Moment bounds for a dimer of edge-sharing t₂g ions with five electrons

The cluster has six orbitals and five electrons, with model parameters in eV:
- ions A and B: orbitals xz, yz and xy at ε = 0, with xz and yz raised by 0.5; U = 5, J = 0.8
Each atom has Σ εᵢnᵢ + U Σ nᵢ↑nᵢ↓, plus Kanamori's (U − 5J/2)nᵢnⱼ − 2J Sᵢ·Sⱼ + J(c†ᵢ↑c†ᵢ↓cⱼ↓cⱼ↑ + h.c.) for each pair of its orbitals. The hopping −t Σσ (c†ᵢσ cⱼσ + h.c.) has t = 0.8 for A(xy)–B(xy); t = −0.2 for A(xz)–B(yz) and A(yz)–B(xz).

E(S) is this finite model's lowest energy with total spin S, measured from 11.9 eV, the rounded minimum without hopping. Do high-degree operators on single atoms or bilinears between atoms give the better lower bound?

Bounds are rounded outwards (lower ones down, upper ones up, after a tiny safety margin that can shift even round values). Gaps and percentages come from the printed numbers.

Writing n(s) for n electrons with spin s, the interacting atoms have these lowest energies at and near their fillings:
- A and B: 1(1/2) at 0; 2(0) at 4.454; 2(1) at 3.1; 3(1/2) at 11.057; 3(3/2) at 8.8; 4(0) at 22.2; 4(1) at 20.6

Without hopping, a lowest state has 2(1) on A and 3(3/2) on B, at 3.1 + 8.8. With it, numerical eigenvectors give E(1/2) ≤ −0.4674, E(3/2) ≤ −0.4122 and E(5/2) ≤ −0.2999. For certified lower bounds we minimize ⟨H⟩ over symmetric moments that make ⟨X†Y⟩ positive semidefinite for X and Y in one list for the whole cluster, in a state annihilated by Σnᵢ − 5, by the total Sᶻ − S and S⁺, and by operators that lead to an impossible sector. The list always has 1, c, c† and the bilinears within each atom.

One route adds the bilinears between atoms, which gives the D, Q and G conditions. The other makes each interacting atom's density matrix positive, and adds the spin-½ parts of its cubic operators c†cc and quintic ones c†c†ccc, with adjoints, in which just one orbital, a hopping one, appears an odd number of times. For example, with A's orbitals numbered in order, the commutator of c₁↑ with that atom's energy is 0.5c₁↑ + 5n₁↓c₁↑ + 2.6n₂↑c₁↑ + 3.4n₂↓c₁↑ − 0.8S⁻₂c₁↓ + 0.8c†₁↓c₂↓c₂↑ + 2.6n₃↑c₁↑ + 3.4n₃↓c₁↑ − 0.8S⁻₃c₁↓ + 0.8c†₁↓c₃↓c₃↑. Spin dressing adds Sᶻc↑ + S⁻c↓, with an ion's spin and another atom's hopping electron.

constraints | moments for each S | seconds | E(1/2) ≥ | E(3/2) ≥ | E(5/2) ≥ | gap/|E(1/2)|
atomic density matrices | 106, 106, 106 | 0.3 | −2.201 | −1.401 | −0.3001 | 371%
those + cubic | 216, 216, 216 | 0.7 | −0.783 | −0.697 | −0.3001 | 68%
those + cubic + quintic | 1254, 1254, 1254 | 32 | −0.727 | −0.629 | −0.3001 | 56%
DQG | 96, 96, 96 | 0.4 | −1.042 | −0.880 | −0.3001 | 123%
DQG + atomic density matrices | 134, 134, 134 | 0.5 | −0.675 | −0.5079 | −0.3001 | 44%
both routes | 1260, 1260, 1260 | 35 | −0.5242 | −0.4251 | −0.3001 | 12%
both + spin dressing | 1368, 1368, 1368 | 49 | −0.5171 | −0.4242 | −0.3001 | 11%

For the doublet, which hopping takes down to −0.467 eV, DQG leaves 2.2 times the gap that the atomic route does. The trial states put the quartet 55.2 meV above the doublet, and the table proves at least 43.2 meV. These are some uncertified optimal moments for S = 1/2, each rounded on its own, where a hop is Σσ (c†c + h.c.).

mean of | first row | with cubic | DQG | last row | trial state, symmetrized
electrons in A(xz) | 0.750 | 0.756 | 0.758 | 0.758 | 0.751
electrons in A(xy) | 1.000 | 0.988 | 0.984 | 0.984 | 0.998
spin squared on A | 2.875 | 2.683 | 2.696 | 2.706 | 2.716
hop A(xz)–B(yz) | −1.500 | −0.883 | −0.319 | −0.459 | −0.378
hop A(xy)–B(xy) | 2.000 | 1.004 | 0.819 | 0.910 | 0.862
spin product of A and B | −2.500 | −2.308 | −2.321 | −2.331 | −2.341

Scaling every hopping changes the comparison as follows, leaving out S = 5/2 (within 1 meV throughout).

S | factor | E(S) ≤ | with cubic | gap | DQG | gap
1/2 | 0.25 | −0.0424 | −0.1097 | 159% | −0.674 | 1490%
1/2 | 0.5 | −0.1359 | −0.286 | 110% | −0.747 | 450%
1/2 | 2 | −1.5910 | −2.146 | 35% | −2.116 | 33%
1/2 | 4 | −4.8560 | −5.574 | 15% | −5.239 | 7.9%
3/2 | 0.25 | −0.0496 | −0.0985 | 99% | −0.664 | 1239%
3/2 | 0.5 | −0.1331 | −0.249 | 87% | −0.704 | 429%
3/2 | 2 | −1.4239 | −1.903 | 34% | −1.684 | 18%
3/2 | 4 | −4.4002 | −4.761 | 8.2% | −4.4673 | 1.5%